Stretching zero-point energy of fluoroamine

Consider the 3 bonds of fluoroamine (SMILES NF), leaving out all other motion: 1 is N–F (1.430 Å, a = 1.89 Å⁻¹); 2 and 3 are N–H (1.020 Å, a = 2.16 Å⁻¹). With Δrᵢ a bond's extension and aᵢ its Morse parameter, let xᵢ = aᵢΔrᵢ ∈ ℝ, pᵢ = −i∂/∂xᵢ and yᵢ = 1 − exp(−xᵢ). Wilson's kinetic matrix and B3LYP/def2-TZVPP force constants, rounded and without couplings under 0.4%, give symmetric matrices g and f. In cm⁻¹, H = p·gp + y·fy, with

p·gp = 7.47p₁² + 83.7(p₂² + p₃²) − 2(p₁p₂ + p₁p₃) − 3p₂p₃,
y·fy = 34900y₁² + 35900(y₂² + y₃²) + 590(y₁y₂ + y₁y₃) − 400y₂y₃.

Bound its lowest eigenvalue E. All claims are about this model, not about experiment.

Bounds, including any figure marked "at least", are rounded outwards (lower ones down, upper ones up); within lower bounds, ε and d·η/2 are rounded up, and the bonds' energies down. The percentages below come from the printed numbers.

Uncoupled, each bond would be a Morse oscillator with energy √(gᵢᵢfᵢᵢ) − gᵢᵢ/4, in all 508.723 + 2·1712.520 = 3933.763. Since |2gᵢⱼpᵢpⱼ| ≤ ε(gᵢᵢpᵢ² + gⱼⱼpⱼ²) for ε = |gᵢⱼ|/√(gᵢᵢgⱼⱼ), and likewise for f, paying for the cross terms leaves the shares (0.92, 0.942, 0.942) of the gᵢᵢ and (0.982, 0.985, 0.985) of the fᵢᵢ. So E ≥ 483.59 + 2·1650.04 = 3783.67, and with one quantum in bond 1 the next level is at least 4740.55.

Completing a square with any vector field F(x) gives p·gp ≥ div F − F·g⁻¹F. Take F = N(y − η) for a matrix N with diagonal d, so that div F = Σdᵢ(1 − yᵢ), and put η = f⁻¹d/2. What remains is a quadratic form, and

E ≥ tr N − d·η/2 whenever f − Nᵀg⁻¹N ⪰ 0.

For N = diag(480.4, 1697, 1697) that matrix has the pivots 3900, 1150, 0.908, and E ≥ 3874.4 − 41.80. The choice N = √(gf) makes the matrix vanish. Its trace is half the sum of the harmonic frequencies 1019.5, 3425.9, 3507.5, which before their rounding is at least 3976.4797. It has d = (509.87, 1733.30, 1733.30) and η = (0.00690, 0.0242, 0.0242), whose unrounded values give d·η/2 ≤ 43.7368. A rounded version that passes the test exactly is N = [509.87, −15.07, −15.07; −4.79, 1733.3, −20.47; −4.79, −20.47, 1733.3], which gives 3932.733.

From above, take the product of exp(−bᵢ(1 − mᵢ)xᵢ + bᵢyᵢ), with b = (68.35, 20.71, 20.71) and means ⟨y⟩ = m = (0.00691, 0.0242, 0.0242). Its energy is 1945.001 (kinetic) + 1945.052 (variances) + 43.678 (m·fm). Ritz's method multiplies it by polynomials in y. Each distance below is to the best opposite bound, 3932.746921 or 3932.746931, relative to the anharmonic correction 43.7368.

method | bound | distance | time
N diagonal | ≥ 3832.60 | 229% | 20 ms
N full (9 entries) | ≥ 3932.7429 | 0.0092% | <1 ms
degree 0 (1 function) | ≤ 3933.74 | 2.3% | 20 ms
degree 2 (10 functions) | ≤ 3932.765 | 0.041% | 20 ms
degree 4 (35 functions) | ≤ 3932.746982 | 0.00014% | 20 ms
degree 6 (84 functions) | ≤ 3932.746931 | 2.3×10⁻⁵% | 20 ms

Temple's inequality, with the variance 0.007218 at degree 6 and the next level's bound 4740.55, gives E ≥ 3932.746921. That beats the full N. So 3932.746921 ≤ E ≤ 3932.746931 for fluoroamine, and the uncoupled value is too high by at least 1.0.

Forcing some entries of N to zero, and maximizing its trace again, shows what the 2 kinds of pair with the largest |NᵢⱼNⱼᵢ| are worth; the loss is the fall in the lower bound. Couplings are relative to the geometric mean of the diagonal, and the correlation of the y's is the Ritz state's.

pairs | bonds | in g | in f | correlation | loss
(2,3) | N–H, N–H | −0.018 | −0.006 | −0.006 | 40
(1,2) (1,3) | N–F, N–H | −0.040 | 0.008 | −0.020 | 42

For other masses, recalculate the full N, and the Ritz value at degree 6 with b and m adapted to the new g. A deuteron on bond 2 makes g₂₂ = 44.71 and 3475.6693 ≤ E ≤ 3475.6746.

Gaps and ratios use the printed bounds unless stated. Intermediate decimals and uncertified values are each rounded from full precision. The final lower bound is from Temple's inequality. The rounded N that is printed proves less.